Tsirelson's bound for a Bell operator with 5 + 5 observables

Hermitian operators Aᵢ on one system and Bⱼ on another all square to 1. Let E₀ be the least mean of H over all such operators and all states. Does the bound for numbers ±1 still hold?
  (a) H = A₁(2B₁ + B₂ + B₃) + A₂(B₁ − B₂ − 2B₃ − 2B₅) + A₃(2B₁ + 2B₅) + A₄(2B₂ − 2B₃ + 2B₄) + A₅(2B₂ − B₄)
  (b) H = A₁(B₁ + B₂ + B₃) + A₂(B₁ − 2B₂ + 2B₃ + 2B₅) + A₃(B₁ − 2B₅) + A₄(B₂ + 2B₃ + B₄) + A₅(B₂ − B₄)
  (c) H = A₁(B₁ + B₂ + B₃) + A₂(2B₁ + 2B₂ + 2B₃ + B₅) + A₃(B₁ + B₅) + A₄(B₂ + B₃ + B₄) + A₅(B₂ − B₄)

Bounds are rounded outwards (lower ones down, upper ones up). Percentages come from the rounded numbers as printed.

(a) Write H = Σ AᵢCᵢ. With numbers ±1, the best A's give −Σ|Cᵢ|, and B₁ = 1 loses nothing. The signs of the B's give Σ|Cᵢ| = 15 for +++++, 7 for ++++−, 17 for +++−+, 9 for +++−−, 13 for ++−++, 13 for ++−+−, 11 for ++−−+, 11 for ++−−−, 13 for +−+++, 9 for +−++−, 15 for +−+−+, 11 for +−+−−, 11 for +−−++, 11 for +−−+−, 9 for +−−−+, 9 for +−−−−. So classically H ≥ −17.

For operators, with braces for anticommutators,
  C₁² = 6 + 2{B₁, B₂} + 2{B₁, B₃} + {B₂, B₃}
  C₂² = 10 − {B₁, B₂} − 2{B₁, B₃} − 2{B₁, B₅} + 2{B₂, B₃} + 2{B₂, B₅} + 4{B₃, B₅}
  C₃² = 8 + 4{B₁, B₅}
  C₄² = 12 − 4{B₂, B₃} + 4{B₂, B₄} − 4{B₃, B₄}
  C₅² = 5 − 2{B₂, B₄}
Weights are chosen roughly in proportion to 1/√⟨Cᵢ²⟩ at a numerical minimum of ⟨H⟩. The anticommutators cancel or fit into squares: W = 2C₁² + 2C₂² + 2C₃² + 2C₄² + 3C₅² = 87 + 2{B₁, B₂} + 4{B₁, B₅} − 2{B₂, B₃} + 2{B₂, B₄} + 4{B₂, B₅} − 8{B₃, B₄} + 8{B₃, B₅} = 133 − [(2/3)(3B₁ − B₂ − 2B₅)² + (1/2)(−B₂ + 4B₃ + 4B₄)² + (2/3)(2B₂ + 3B₃ − 4B₅)² + (1/6)B₂² + (2/3)B₅²] ≤ 133. As ⟨AᵢCᵢ⟩² ≤ ⟨Cᵢ²⟩, Cauchy–Schwarz gives ⟨H⟩² ≤ (1/2 + 1/2 + 1/2 + 1/2 + 1/3)·133 = 931/3, and E₀ ≥ −7√57/3 ≥ −17.6163.

In a singlet, spin components along unit vectors a and b have the mean product −a·b, so an Aᵢ along Cᵢ gives minus its length. With Pauli matrices Z and X, take B₁ = Z, B₂ = (4/5)Z + (3/5)X, B₃ = (4/5)Z − (3/5)X, B₄ = −(4/5)Z + (3/5)X, B₅ = Z. Then
  C₁ = (18/5)Z, of length 18/5
  C₂ = −(17/5)Z + (3/5)X, of length √298/5
  C₃ = 4Z, of length 4
  C₄ = −(8/5)Z + (18/5)X, of length 2√97/5
  C₅ = (12/5)Z + (3/5)X, of length 3√17/5
and ⟨H⟩ ≤ −17.4659, which breaks the classical bound.

Hence −17.6163 ≤ E₀ ≤ −17.4659, a gap of 32% of the trial state's violation of the classical bound (17.4659 − 17 = 0.4659).

(b) The signs of the B's give Σ|Cᵢ| = 11 for +++++, 11 for ++++−, 11 for +++−+, 11 for +++−−, 3 for ++−++, 9 for ++−+−, 7 for ++−−+, 13 for ++−−−, 13 for +−+++, 11 for +−++−, 9 for +−+−+, 7 for +−+−−, 9 for +−−++, 9 for +−−+−, 9 for +−−−+, 9 for +−−−−. So classically H ≥ −13.

For operators,
  C₁² = 3 + {B₁, B₂} + {B₁, B₃} + {B₂, B₃}
  C₂² = 13 − 2{B₁, B₂} + 2{B₁, B₃} + 2{B₁, B₅} − 4{B₂, B₃} − 4{B₂, B₅} + 4{B₃, B₅}
  C₃² = 5 − 2{B₁, B₅}
  C₄² = 6 + 2{B₂, B₃} + {B₂, B₄} + 2{B₃, B₄}
  C₅² = 2 − {B₂, B₄}
Then W = 2C₁² + C₂² + 2C₃² + 2C₄² + 3C₅² = 47 + 4{B₁, B₃} − 2{B₁, B₅} + 2{B₂, B₃} − {B₂, B₄} − 4{B₂, B₅} + 4{B₃, B₄} + 4{B₃, B₅} = 74 − [(1/3)(3B₁ − 4B₃ + 2B₅)² + (1/5)(B₂ − 4B₃ + 5B₄)² + (1/105)(−18B₂ + 7B₃ − 20B₅)² + (2/21)(2B₂ + 3B₅)² + (1/3)B₂²] ≤ 74. So ⟨H⟩² ≤ (1/2 + 1 + 1/2 + 1/2 + 1/3)·74 = 629/3, and E₀ ≥ −14.4799.

Take B₁ = Z, B₂ = (5/13)Z + (12/13)X, B₃ = (4/5)Z − (3/5)X, B₄ = (3/5)Z − (4/5)X, B₅ = −X. Then
  C₁ = (142/65)Z + (21/65)X, of length √20605/65
  C₂ = (119/65)Z − (328/65)X, of length √121745/65
  C₃ = Z + 2X, of length √5
  C₄ = (168/65)Z − (14/13)X, of length 14/5
  C₅ = −(14/65)Z + (112/65)X, of length 14√65/65
and ⟨H⟩ ≤ −14.3489, which breaks the classical bound.

Hence −14.4799 ≤ E₀ ≤ −14.3489, a gap of 9.7% of the trial state's violation of the classical bound (14.3489 − 13 = 1.3489).

(c) The signs of the B's give Σ|Cᵢ| = 15 for +++++, 11 for ++++−, 15 for +++−+, 11 for +++−−, 7 for ++−++, 3 for ++−+−, 9 for ++−−+, 5 for ++−−−, 9 for +−+++, 5 for +−++−, 7 for +−+−+, 3 for +−+−−, 7 for +−−++, 7 for +−−+−, 7 for +−−−+, 7 for +−−−−. So classically H ≥ −15.

For operators,
  C₁² = 3 + {B₁, B₂} + {B₁, B₃} + {B₂, B₃}
  C₂² = 13 + 4{B₁, B₂} + 4{B₁, B₃} + 2{B₁, B₅} + 4{B₂, B₃} + 2{B₂, B₅} + 2{B₃, B₅}
  C₃² = 2 + {B₁, B₅}
  C₄² = 3 + {B₂, B₃} + {B₂, B₄} + {B₃, B₄}
  C₅² = 2 − {B₂, B₄}
Then W = 2C₁² + C₂² + 3C₃² + 3C₄² + 6C₅² = 46 + 6{B₁, B₂} + 6{B₁, B₃} + 5{B₁, B₅} + 9{B₂, B₃} − 3{B₂, B₄} + 2{B₂, B₅} + 3{B₃, B₄} + 2{B₃, B₅} = 107 − [(3B₂ − 3B₃ + B₄)² + (1/2)(−3B₁ + 4B₂ − B₅)² + (1/2)(−3B₁ + 4B₃ − B₅)² + 8(B₁ − B₅)²] ≤ 107. So ⟨H⟩² ≤ (1/2 + 1 + 1/3 + 1/3 + 1/6)·107 = 749/3, and E₀ ≥ −15.8009.

Take B₁ = Z, B₂ = Z, B₃ = Z, B₄ = (1/2)Z + (√3/2)X, B₅ = Z. Then
  C₁ = 3Z, of length 3
  C₂ = 7Z, of length 7
  C₃ = 2Z, of length 2
  C₄ = (5/2)Z + (√3/2)X, of length √7
  C₅ = (1/2)Z − (√3/2)X, of length 1
and ⟨H⟩ = −13 − √7 ≤ −15.6457, which breaks the classical bound.

Hence −15.8009 ≤ E₀ ≤ −15.6457, a gap of 24% of the trial state's violation of the classical bound (15.6457 − 15 = 0.6457).